Weighted clusters for the spin-1/2 XXZ model on the triangle-decorated Shastry–Sutherland lattice, J = (−1, −1, −1, −1, −1), Δ = −2

Spins 1/2 sit on the infinite Shastry–Sutherland lattice with an extra site joined to both ends of every bond. Its 2D cell has 14 sites (A1 to A4, B1 to B8, C1, C2), and A2(0,1) is A2 shifted by (0,1) cells. Each cell's 30 bonds form five symmetry classes:
class 1, J₁ = −1: A1–A2, A1–A2(0,1), A1–A3, A1–A3(−1,0), A2–A4, A2–A4(−1,0), A3–A4, A3–A4(0,1) (original bonds, making a connected net)
class 2, J₂ = −1: A1–B2, A1–B3, A2–B1, A2–B5, A3–B7, A3–B8, A4–B4(1,0), A4–B6 (making three-site paths)
class 3, J₃ = −1: A1–B5, A1–B8, A2–B3(0,−1), A2–B4, A3–B2(1,0), A3–B6(0,1), A4–B1, A4–B7 (making three-site paths)
class 4, J₄ = −1: A1–A4(−1,1), A2–A3 (original bonds, making dimers)
class 5, J₅ = −1: A1–C2, A2–C1, A3–C1, A4–C2(1,−1) (making three-site paths)
H = Σ J (SˣᵢSˣⱼ + SʸᵢSʸⱼ + Δ SᶻᵢSᶻⱼ) counts each bond once, with Δ = −2 and ħ = 1. Bound the ground-state energy per site, e.

Bounds are rounded outwards (lower ones down, upper ones up). Gaps and percentages come from the printed numbers.

Let t₁, t₂, t₃, t₄, t₅ be the means of ⟨SˣSˣ + SʸSʸ⟩ over each class and z₁, z₂, z₃, z₄, z₅ those of ⟨SᶻSᶻ⟩ over each class. Then e = −(4/7)t₁ − (4/7)t₂ − (4/7)t₃ − (1/7)t₄ − (2/7)t₅ + (8/7)z₁ + (8/7)z₂ + (8/7)z₃ + (2/7)z₄ + (4/7)z₅. One bond splits by its total Sᶻ, with levels −1, 0, 0.5. Term by term, e ≥ −(15/7) × 1 > −2.1429.

Any state bounds e from above. These repeat a unit along the given cell vectors, perhaps with commuting or disjoint gates on top, so that interval arithmetic can evaluate them on the infinite lattice.
optimized unit | repeated by | e ≤
14 unentangled spins | (1,0) (0,1) | −0.5357
14 spins with 30 commuting gates exp(−iθSᶻSᶻ), one a bond, in local axes | (1,0) (0,1) | −0.7066
two 14-site clusters | (1,0) (0,2) | −0.6661
one 14-site cluster joined by two 4-site gates | (1,0) (0,1) | −0.7022

For Anderson's cluster bound, spread one cell's total couplings, −8 for t₁, −8 for t₂, −8 for t₃, −2 for t₄, −4 for t₅, 16 for z₁, 16 for z₂, 16 for z₃, 4 for z₄ and 8 for z₅, over the matching terms in a cluster, to make an operator W. Averaged over its symmetry copies, ⟨W⟩ = 14e in the ground state, so e ≥ λ/14 for its lowest eigenvalue λ. The weights can be tuned, and other terms added with weights that cancel over equivalent places, since neither changes that average. These are five of 38 clusters tried with tuned weights, each the best trade-off of bound and simplicity in its size range, except IV, picked as a weaker contrast:
I, a class-2 bond with five of its nine neighbours: A1, B2, A3(−1,0), A4(−1,1), C2, B5, A2
II, a class-2 bond with seven of its nine neighbours: A1, B2, A3(−1,0), A4(−1,1), C2, B5, A2, A3, B8
III, A1 with its ten neighbours and one further site: A1, C2, A4(−1,1), A2(0,1), A3(−1,0), A2, A3, C1, B2, B3, B5, B8
IV, a class-4 bond with eight of its 15 neighbours and two further sites: A1, A4(−1,1), A2, A3, A2(−1,1), A3(−1,1), C1, C1(−1,1), B5, B8, B1(−1,1), B7(−1,1)
V, A1 with its ten neighbours and three further sites: A1, C2, A4(−1,1), A2(0,1), A3(−1,0), A2, A3, C1, B2, B3, B5, B8, B4(0,1), B6(−1,1)

The table has certified lower bounds on e, with the number of free weights in brackets. The gap is from a row's best bound to the best trial state's energy, relative to that energy's magnitude, 0.7066.
cluster | sites | bonds by class | equal weights | tuned weights | added pair terms | added four-site terms | gap | seconds
I | 7 | 3+2+2+1+2 | −1.0000 | −0.8654 (10) | none free | −0.8650 (13) | 22% | 0.3
II | 9 | 4+3+3+2+2 | −0.9617 | −0.7949 (18) | −0.7947 (30) | not run | 12% | 0.6
III | 12 | 6+4+4+2+4 | −0.9248 | −0.7278 (14) | −0.7274 (20) | not run | 2.9% | 4
IV | 12 | 4+4+4+3+4 | −0.9591 | −0.9436 (2) | none free | not run | 34% | 1
V | 14 | 6+6+6+2+4 | −0.8456 | −0.7275 (18) | −0.7266 (34) | not run | 2.8% | 30
On V, tuned weights close 85% of the gap from −0.8456 and added pair terms 0.65%. The 9 sites of II beat the 12 of IV by 0.1489.

Number the sites of IV from 1 to 12. Each row's terms share its weight evenly.
for | terms | equal weight | mean in a ground state of that W | tuned weight
t₁ | 1–3, 1–4, 2–5, 2–6 | −8 | 0.245 | −8
t₂ | 3–9, 4–10, 5–11, 6–12 | −8 | 0.356 | −8
t₃ | 1–9, 1–10, 2–11, 2–12 | −8 | 0.311 | −8
t₄ | 1–2 | −2/3 | 0.040 | −3.4
t₄ | 3–4, 5–6 | −4/3 | 0.186 | 1.4
t₅ | 3–7, 4–7, 5–8, 6–8 | −4 | 0.314 | −4
z₁ | 1–3, 1–4, 2–5, 2–6 | 16 | −0.031 | 16
z₂ | 3–9, 4–10, 5–11, 6–12 | 16 | −0.119 | 16
z₃ | 1–9, 1–10, 2–11, 2–12 | 16 | −0.086 | 16
z₄ | 1–2 | 4/3 | −0.021 | −1.4
z₄ | 3–4, 5–6 | 8/3 | 0.005 | 5.4
z₅ | 3–7, 4–7, 5–8, 6–8 | 8 | −0.102 | 8
Equal weights let t₄ be 0.040 on 1–2 but 0.186 on the equivalent 3–4. Tuning gives these two terms the weights −3.4 and 0.70, and both means become 0.158 in a mixture of the tuned W's lowest states. For total Sᶻ = 0, 1, 2, 3, 4, W's lowest levels are −13.2100, −12.7583, −11.6836, −7.6814, −3.4688, and no other sector goes below the least of them. With these rounded weights, interval Cholesky factorization proves W ≥ −13.2101, so e ≥ −0.9436.

The best lower bound is the table's entry for V with added pair terms, whose certificate isn't printed. So −0.7266 ≤ e ≤ −0.7066, which is 0.1709 to 0.1909 below the unentangled state's −0.5357.
uncertified mean | optimum of cluster V | best trial state | difference × coefficient in e
t₁ | 0.2067 | 0.1966 | 0.0058
t₂ | 0.2658 | 0.2622 | 0.0021
t₃ | 0.2657 | 0.2622 | 0.0020
t₄ | 0.2059 | 0.1989 | 0.0010
t₅ | 0.2645 | 0.2623 | 0.0006
z₁ | −0.0295 | −0.0172 | 0.0141
z₂ | −0.0549 | −0.0584 | −0.0040
z₃ | −0.0552 | −0.0584 | −0.0037
z₄ | −0.0268 | −0.0170 | 0.0028
z₅ | −0.0568 | −0.0584 | −0.0009
The last column adds up to 0.0198, which differs from cluster V's gap of 0.0200 owing to rounding.

Retuning cluster III, without added terms, at other values of Δ gives these bounds, beside some of its uncertified means:
Δ | e ≥ | z₁ | z₂ | z₃ | z₄ | z₅
−3.5 | −0.9312 | −0.05 | −0.09 | −0.09 | −0.04 | −0.09
−3 | −0.8554 | −0.05 | −0.08 | −0.08 | −0.04 | −0.08
−2.5 | −0.7860 | −0.04 | −0.07 | −0.07 | −0.04 | −0.07
−1.5 | −0.6858 | −0.01 | −0.04 | −0.04 | −0.01 | −0.05
−1 | −0.6518 | −0.01 | −0.04 | −0.04 | −0.01 | −0.04
0 | −0.5894 | −0.02 | −0.03 | −0.03 | −0.02 | −0.03
Used as a trial state at another Δ, the original ground state has energy e + (−(4/7)z₁ − (4/7)z₂ − (4/7)z₃ − (1/7)z₄ − (2/7)z₅)(Δ + 2), which can't be below that row's bound. Since e ≤ −0.7066, Δ = 0 gives (4/7)z₁ + (4/7)z₂ + (4/7)z₃ + (1/7)z₄ + (2/7)z₅ ≤ (−0.5894 + 0.7066)/(−2) ≤ −0.058 and Δ = −3 gives (4/7)z₁ + (4/7)z₂ + (4/7)z₃ + (1/7)z₄ + (2/7)z₅ ≥ (−0.8554 + 0.7066)/1 ≥ −0.149.